Is the CCSD density matrix that of any state? NaCH₃ with C–H at 1.3 Å, (6e, 6o)

The model geometry is C3v, with these bond lengths in Å: Na–C 2.31; each C–H 1.10. Angle: H1–C–H2 108°. From there C–H1, C–H2 and C–H3 are set to 1.3 Å, the pieces moving rigidly. H is the Coulomb Hamiltonian of 6 electrons in the 6 natural orbitals of a ¹A′ CASSCF/def2-SVP solution, with 7 inner orbitals (6 a′, 1 a″) kept full. This finite model is defined by its integrals in double precision, and its lower bounds say nothing about the continuum.

Orbitals (Cs labels; main atomic weights):
1 (a′): σ(C–H); H 1s 45%, C 2p 31%
2 (a′): σ(C–H1); C 2p 49%, H1 1s 34%
3 (a″): σ(C–H2, C–H3); H2/H3 1s 51%, C 2p 49%
4 (a′): σ*(C–H); H 1s 53%, C 2s 30%
5 (a′): σ*(C–H1); C 2p 49%, H1 1s 31%
6 (a″): σ*(C–H2, C–H3); C 2p 49%, H2/H3 1s 47%

The determinant Φ with occupations |222000⟩ lies at −201.2708 hartree. E is H's lowest singlet eigenvalue, in millihartree (mEh) from there, and −E will be called the correlation energy. Which positivity conditions do the CCSD moments break, and does that take the CCSD energy below E?

Energy bounds are rounded outwards (lower ones down, upper ones up), and the Hartree–Fock, MP2, CCSD and CCSD(T) energies towards E. The bounds' gaps, and the percentages that follow, come from the printed numbers.

⟨H⟩ is linear in the one- and two-electron density matrices (the moments), so its minimum under conditions that every state obeys is a lower bound, here certified in interval arithmetic. The minimizing moments are called the optimum. With annihilators a, occupations n = a†a and their total N, ⟨B†B⟩ ≥ 0 for any linear combination B of monomials aa (D), a†a† (Q) or a†a (G). For aaa (T1) or a†aa (T2), the three-electron terms cancel in ⟨B†B + BB†⟩ ≥ 0. The moments are spin-invariant, and obey the sum rules ⟨X(N − 6)⟩ = ⟨XS_z⟩ = 0 for X = 1 or a†a.

Full CI (95 ¹A′ functions) gives a state Ψ with the leading weights |222000⟩ 0.949, |112110⟩ 0.0086, |121101⟩ 0.0086, |202020⟩ 0.0065, |220002⟩ 0.0065, |022200⟩ 0.0050. Ψ proves E ≤ −72.704 and is numerically exact, so a lower bound's gap to that is its own slack. MP2, CCSD (iterated from the CISD amplitudes) and CCSD(T) are floating-point values for the same H, on the restricted Hartree–Fock solution that Φ relaxes to. Its HOMO–LUMO gap is 0.91 hartree. In mEh from Φ, it lies at −0.093, MP2 at −51.520, CCSD at −72.308 and CCSD(T) at −72.579.

The CCSD moments are symmetrized matrix elements between its left (Λ) and right states. They obey the sum rules and give its energy, but since the two states differ, squares need not be positive. Like the optima, they are uncertified. In this selection, n with no arrow counts both spins, and S is an orbital's spin.
rounded mean of | Ψ | CCSD | DQG+T1+T2 | DQG
n₁ | 1.968 | 1.968 | 1.968 | 1.963
n₂, n₃ | 1.964 | 1.964 | 1.963 | 1.962
n₄ | 0.039 | 0.039 | 0.040 | 0.037
n₅, n₆ | 0.033 | 0.032 | 0.033 | 0.038
a†₅↑a†₅↓a₂↓a₂↑ | −0.082 | −0.081 | −0.082 | −0.092
a†₄↑a†₄↓a₁↓a₁↑ | −0.072 | −0.072 | −0.072 | −0.085
a†₄↑a†₄↓a₂↓a₂↑ | −0.041 | −0.041 | −0.041 | −0.026
S₄·S₅ | −0.007 | −0.008 | −0.008 | −0.008
S₁·S₂ | −0.006 | −0.007 | −0.007 | −0.006

An eigenvalue is the least value of a condition's mean square over B with coefficients of norm 1. For the CCSD moments:
condition | eigenvalue | its operator B
D | −0.00007 | 0.66 a₅↓a₅↑ − 0.66 a₆↓a₆↑ − 0.26 a₅↓a₄↑ + 0.26 a₅↑a₄↓ + …
Q | −0.00007 | 0.70 a†₁↑a†₃↓ − 0.70 a†₁↓a†₃↑ + …
G | −0.00007 | 0.54 a†₁↑a₆↑ − 0.54 a†₁↓a₆↓ − 0.28 a†₂↑a₆↑ + 0.28 a†₂↓a₆↓ − 0.28 a†₃↑a₅↑ + …
T1 | above −10⁻⁵ | –
T2 | −0.00006 | 0.29 a†₂↑a₅↑a₁↑ + 0.29 a†₃↑a₆↑a₁↑ − 0.28 n₅↓a₄↑ − 0.28 n₆↓a₄↑ − 0.27 n₅↑a₄↑ + …

CCSD violates D, for example on orbitals 2 [σ(C–H1)], 3 [σ(C–H2, C–H3)], 5 [σ*(C–H1)] and 6 [σ*(C–H2, C–H3)]. Take B₁ = a₃↑a₂↑ and B₂ = a₆↑a₅↑.
rounded mean of | Ψ | CCSD
B₁†B₁ = n₂↑n₃↑ | 0.964257 | 0.964503
B₂†B₂ = n₅↑n₆↑ | 0.000521 | 0.000203
B₁†B₂ = a†₂↑a†₃↑a₆↑a₅↑ | −0.014806 | −0.014285
In the last column the cross term's size exceeds the Cauchy–Schwarz limit √(0.964503×0.000203) = 0.013993. For B = B₁ + 60B₂, ⟨B†B⟩ = 0.964503 + 3600×0.000203 − 120×0.014285 = −0.018897, against 1.063137 in Ψ.

CCSD violates Q, for example on orbitals 1 [σ(C–H)], 2 [σ(C–H1)], 4 [σ*(C–H)] and 5 [σ*(C–H1)]. Take B₁ = a†₄↑a†₅↑ and B₂ = a†₁↑a†₂↑.
rounded mean of | Ψ | CCSD
B₁†B₁ = (1−n₄↑)(1−n₅↑) = 1 − n₄↑ − n₅↑ + n₄↑n₅↑ | 0.964578 | 0.964689
B₂†B₂ = (1−n₁↑)(1−n₂↑) = 1 − n₁↑ − n₂↑ + n₁↑n₂↑ | 0.000545 | 0.000202
B₁†B₂ = a₅↑a₄↑a†₁↑a†₂↑ = a†₁↑a†₂↑a₅↑a₄↑ | 0.014732 | 0.014257
In the last column the cross term's size exceeds the Cauchy–Schwarz limit √(0.964689×0.000202) = 0.013959. For B = B₁ − 61B₂, ⟨B†B⟩ = 0.964689 + 3721×0.000202 − 122×0.014257 = −0.023023, against 1.195219 in Ψ.

CCSD violates G, for example on orbitals 1 [σ(C–H)], 2 [σ(C–H1)], 4 [σ*(C–H)] and 5 [σ*(C–H1)]. Take B₁ = a†₄↑a₂↓, B₂ = a†₂↑a₄↓ and B₃ = a†₁↑a₅↓.
rounded mean of | Ψ | CCSD
B₁†B₁ = n₂↓(1−n₄↑) = n₂↓ − n₂↓n₄↑ | 0.967944 | 0.968119
B₂†B₂ = (1−n₂↑)n₄↓ = n₄↓ − n₂↑n₄↓ | 0.005834 | 0.005483
B₃†B₃ = (1−n₁↑)n₅↓ = n₅↓ − n₁↑n₅↓ | 0.003913 | 0.003632
B₁†B₂ = a†₂↓a₄↑a†₂↑a₄↓ = −a†₂↑a†₂↓a₄↓a₄↑ | 0.041349 | 0.041145
B₁†B₃ = a†₂↓a₄↑a†₁↑a₅↓ = −a†₁↑a†₂↓a₅↓a₄↑ | −0.052632 | −0.052280
B₂†B₃ = a†₄↓a₂↑a†₁↑a₅↓ = −a†₁↑a†₄↓a₅↓a₂↑ | −0.003939 | −0.003982
For B = B₁ + 13B₂ + 28B₃, the last column gives ⟨B†B⟩ = 0.968119 + 169×0.005483 + 784×0.003632 + 26×0.041145 − 56×0.052280 − 728×0.003982 = −0.014572, against 0.281772 in Ψ.

The lower bounds L are:
conditions | L | gap over −E | seconds
DQ | −265.534 | 265% | 0.03
DQG | −77.201 | 6.2% | 0.06
DQG+T1 | −73.698 | 1.4% | 0.1
DQG+T1+T2 | −72.848 | 0.20% | 0.5
Each comes with an identity ⟨H⟩ − L = a sum of squares, which holds for any moments that obey the sum rules. Split by condition, the certificates found give, in mEh:
certificate | moments | D | Q | G | T1 | T2 | rounding | ⟨H⟩ − L
DQ | Ψ | 103.197 | 89.632 | – | – | – | 0.001 | 192.830
DQ | CCSD | 103.318 | 89.908 | – | – | – | 0.000 | 193.226
DQG | Ψ | 0.450 | 0.607 | 3.439 | – | – | 0.001 | 4.497
DQG | CCSD | 0.434 | 0.558 | 3.901 | – | – | 0.000 | 4.893
DQG+T1 | Ψ | 0.044 | 0.013 | 0.691 | 0.246 | – | 0.000 | 0.994
DQG+T1 | CCSD | 0.008 | −0.004 | 1.128 | 0.259 | – | −0.001 | 1.390
DQG+T1+T2 | Ψ | 0.001 | 0.000 | 0.086 | 0.001 | 0.055 | 0.001 | 0.144
DQG+T1+T2 | CCSD | 0.006 | 0.001 | 0.262 | 0.002 | 0.270 | −0.001 | 0.540

CCSD is at least 0.396 mEh above E (about 0.54% of −E), although no state has its moments. CCSD(T) is at least 0.125 mEh above E (about 0.17% of −E). MP2 is at least 21.184 mEh above E (about 29% of −E).